The monomer–dimer gas on the Union Jack lattice with two types of bond

The infinite Union Jack lattice has sites A and B in each cell (r₁,r₂). With a bare letter meaning cell 0, the bonds of type 1 are the translates of A–A(1,0), A–B, A–B(−1,0), A–B(0,−1) and A–B(−1,−1); those of type 2 are the translates of A–A(0,1). Dimers cover bonds, no two sharing a site, with activity 2z on type 1 and z on type 2, where z = 2. Bound the pressure p = lim (ln Z)/N per site.

Bounds are rounded outwards (lower ones down, upper ones up), and the gaps between them come from the printed numbers.

By Heilmann–Lieb the matching polynomial's roots are real, with squares x ≤ 4×13 = 52, as a path continues along bonds of total weight at most 13. So p is the mean of g(x) = ½ ln(1 + 2x), whose derivatives alternate in sign. By Godsil, ⟨xᵏ⟩ counts closed walks of length 2k on the tree of self-avoiding paths, each outward step weighted by its activity over z.

From A, the paths of 1, 2, … steps weigh 14, 122, 1090, 9266, 77826, and the closed walks of 2, 4, … steps 14, 14² + 2×2×12 + 4×2×6 + 2×13 = 318, 14³ + 2×14×122 + 2×2×12² + 4×2×6² + 2×13² + 1090 = 8452, then 242822 and 7307276.
From B, the paths of 1, 2, … steps weigh 8, 96, 832, 7280, 61872, and the closed walks of 2, 4, … steps 8, 8² + 4×2×12 = 160, 8³ + 2×8×96 + 4×2×12² + 832 = 4032, then 112512 and 3323936.
With four rings of 3 bonds per cell, of total weight 24, the mean first departs from that on the tree of all non-reversing paths at k = 3: 6314 − 6×24/2 = 6242.

For k = 0, 1, …, the moments mₖ = ⟨xᵏ⟩ begin 1, 11, 239, 6242, 177667, 5315606, 164294630, 5195340196. The means of (52 − x)xᵏ begin 41, 333, 6186, 146917, 3923078, 112116882.

A Gauss, Radau or Lobatto rule replaces the spectrum by a few weighted nodes with the same moments up to order K, fixing none, one or both ends of x's range as nodes. The others are the roots of a polynomial that is orthogonal under the weight which vanishes at those ends. The rule integrates a Hermite interpolant of g, whose remainder has one sign, so rules with a node at 0 give lower bounds and the others upper bounds.
K = 1: Lobatto gives (41/52) g(0) + (11/52) g(52), so p ≥ 0.492.
   Gauss gives g(11), so p ≤ 1.568.
K = 2: Radau gives (118/239) g(0) + (121/239) g(239/11), so p ≥ 0.960.
   Radau gives 0.9344 g(333/41) + (118/1799) g(52) ≈ 1.330 + 0.153, so p ≤ 1.483.
K = 3: Lobatto gives 0.4437 g(0) + 0.53632 g(2062/111) + 0.019941 g(52) ≈ 0 + 0.9765 + 0.0464, so p ≥ 1.022.
   Gauss, from the roots of 118x² − 3613x + 11541, gives 0.6844 g(3.623) + 0.3156 g(27.00) ≈ 0.7219 + 0.6324, so p ≤ 1.355.
K = 4: Radau, from the roots of 11541x² − 462499x + 3499849, gives 0.33449 g(0) + 0.45055 g(10.126) + 0.21496 g(29.95) ≈ 0 + 0.6885 + 0.4417, so p ≥ 1.130.
   Radau, from the roots of 2913x² − 80891x + 217485, gives 0.6404 g(3.016) + 0.35345 g(24.75) + 0.0061450 g(52) ≈ 0.625 + 0.693 + 0.014, so p ≤ 1.332.
K = 5: Lobatto, from the roots of x² − 37.3055x + 251.817, gives 0.3122 g(0) + 0.4394 g(8.849) + 0.24659 g(28.456) + 0.001817 g(52) ≈ 0 + 0.6434 + 0.5004 + 0.0042, so p ≥ 1.148.
   Gauss, from the roots of 1170659x³ − 57369559x² + 675157054x − 1022656471, gives 0.5151 g(1.772) + 0.3273 g(15.57) + 0.1576 g(31.66) ≈ 0.390 + 0.568 + 0.328, so p ≤ 1.286.

Gaps are relative to the last row's midpoint, p ≈ 1.23, and K = 9 is skipped.
K | p ≥ | p ≤ | gap/p
6 | 1.185 | 1.278 | 7.6%
7 | 1.192 | 1.258 | 5.4%
8 | 1.208 | 1.254 | 3.7%
10 | 1.218 | 1.242 | 2.0%
These rules and 10 exact moments took 0.9 s. The Mayer series begins 11 − 239 + 24968/3 − 355334 ≈ −347239, with growing terms. Over a range of z, K = 8 gives:
z | p ≥ | p ≤
1/2 | 0.7262 | 0.7315
1 | 0.957 | 0.976
2 | 1.208 | 1.254
4 | 1.469 | 1.557
8 | 1.737 | 1.879
20 | 2.097 | 2.321

The covered share of the sites is ρ = ⟨zx/(1 + zx)⟩. Its derivatives in x alternate too, and the rules without the top node are Padé approximants. These are the first few.
ρ ≤ 11z/(1 + 11z) ≤ 0.9566
ρ ≥ 121z/(11 + 239z) ≥ 0.4948
ρ ≤ (1298z + 11541z²)/(118 + 3613z + 11541z²) ≤ 0.9113
ρ ≥ (126951z + 2329190z²)/(11541 + 462499z + 3499849z²) ≥ 0.6407
K = 10 gives 0.761 ≤ ρ ≤ 0.824. The Bethe approximation, which ignores rings, gives p ≈ 1.2308, and that is not excluded by the bounds.